Sharing the kinetic energy among the terms of the potential −4/√r + ln r in four dimensions

In the continuum in four dimensions, H = −∇² + V(r) (ħ = 1, mass ½), with V(r) = −4/√r + ln r. Bound the lowest level E for ℓ = 0, ℓ = 2 and ℓ = 4 by splitting H into two one-term problems. Errors, in brackets, are relative to the kinetic energy.

Bounds are rounded outwards (lower ones down, upper ones up), and the scaled levels ε are rounded down. Errors come from the printed numbers.

Give each term a share x of T = −∇². The lowest level of a sum is at least the sum of the lowest levels, which by scaling are 4^(4/3) ε/x^(1/3) for −4/√r and [ε − ½ ln(1/x)] for ln r. Each ε is the level for coefficients of unit size. It depends on λ, where the centrifugal term is (λ² − ¼)/r². Validated node counts bound ε from below. The best shares make ⟨T⟩ equal in the pieces' own ground states. Next, λ²/r² can have its own shares y, so that a piece's kinetic part is proportional to x(−d²/dr² − 1/(4r²)) + yλ²/r², and its own λ is λ√(y/x). The best y make the pieces agree on ⟨1/r²⟩ too. Moments are uncertified, as is a piece's slack, which is its energy in the true state minus its lowest level. Errors are measured from the middle of the true level's interval.

For ℓ = 0, λ = 1, and the true level has −1.647996 < E < −1.647995, ⟨T⟩ ≈ 1.35 and ⟨1/r²⟩ ≈ 0.811. With ε = −0.34284 and 1.38618, equal shares give −2.7427 + 1.0396, or E ≥ −1.704 (4.1%), and ⟨T⟩ ≈ 1.83 and 1.00. Shares 0.629 and 0.371 give −2.54071 + 0.89040, or E ≥ −1.6504 (0.18%), with ⟨T⟩ ≈ 1.35 and 1.35, and ⟨1/r²⟩ ≈ 0.829 and 0.782. With both kinds of share:
term | x | y | own λ | ε | level | ⟨1/r²⟩ | share of slack
−4/√r | 0.59 | 0.656 | 1.0544 | −0.335381 | −2.539030 | 0.811 | 42%
ln r | 0.41 | 0.344 | 0.91598 | 1.33622 | 0.890421 | 0.812 | 58%
This sums to E ≥ −1.64861 (0.046%), so y removes 74% of the error. The radial function exp(−½r/b) has ⟨H⟩ ≈ 0.25/b² − 2.21557/√b + 1.25612 + ln b. At b = 0.431 that is 1.3458 − 3.3748 + 0.4145, so E ≤ −1.614 (2.5%). The radial function exp(−½(r/b)^1.3) has ⟨H⟩ ≈ 0.681672/b² − 2.856827/√b + 0.732859 + ln b. At b = 0.711 that is 1.348454 − 3.388045 + 0.391776, so E ≤ −1.64781 (0.014%).

For ℓ = 2, λ = 3, and the true level has 0.2079288 < E < 0.2079289, ⟨T⟩ ≈ 1.03 and ⟨1/r²⟩ ≈ 0.0936. With ε = −0.200595 and 2.15784, equal shares give −1.60476 + 1.81127, or E ≥ 0.2065 (0.14%), and ⟨T⟩ ≈ 1.07 and 1.00. Shares 0.514 and 0.486 give −1.590056 + 1.797067, or E ≥ 0.20701 (0.089%), with ⟨T⟩ ≈ 1.03 and 1.03, and ⟨1/r²⟩ ≈ 0.0950 and 0.0923. With both kinds of share:
term | x | y | own λ | ε | level | ⟨1/r²⟩
−4/√r | 0.45 | 0.528 | 3.2496 | −0.191866 | −1.5897927 | 0.0937
ln r | 0.55 | 0.472 | 2.7791 | 2.09655 | 1.7976315 | 0.0936
This sums to E ≥ 0.207838 (0.0088%), so y removes 90% of the error. The radial function r² exp(−½(r/b)^1.3) has ⟨H⟩ ≈ 0.9577897/b² − 2.0810358/√b + 1.3335635 + ln b. At b = 0.964 that is 1.0306616 − 2.1195372 + 1.2968995, so E ≤ 0.208024 (0.0092%).

For ℓ = 4, λ = 5, and the true level has 1.0509433 < E < 1.0509434, ⟨T⟩ ≈ 0.912 and ⟨1/r²⟩ ≈ 0.0322. With ε = −0.149577 and 2.58871, equal shares give −1.19662 + 2.24214, or E ≥ 1.0455 (0.60%), and ⟨T⟩ ≈ 0.798 and 1.00. Shares 0.452 and 0.548 give −1.237557 + 2.287970, or E ≥ 1.05041 (0.058%), with ⟨T⟩ ≈ 0.913 and 0.912, and ⟨1/r²⟩ ≈ 0.0325 and 0.0319. With both kinds of share:
term | x | y | own λ | ε | level | ⟨1/r²⟩
−4/√r | 0.39 | 0.46 | 5.4302 | −0.142394 | −1.2375141 | 0.0322
ln r | 0.61 | 0.54 | 4.7044 | 2.53557 | 2.2884218 | 0.0322
This sums to E ≥ 1.050907 (0.0040%), so y removes 93% of the error. The radial function r⁴ exp(−½(r/b)^1.3) has ⟨H⟩ ≈ 1.16270511/b² − 1.752895/√b + 1.6672299 + ln b. At b = 1.13 that is 0.9105687 − 1.6489849 + 1.7894475, so E ≤ 1.051032 (0.0097%).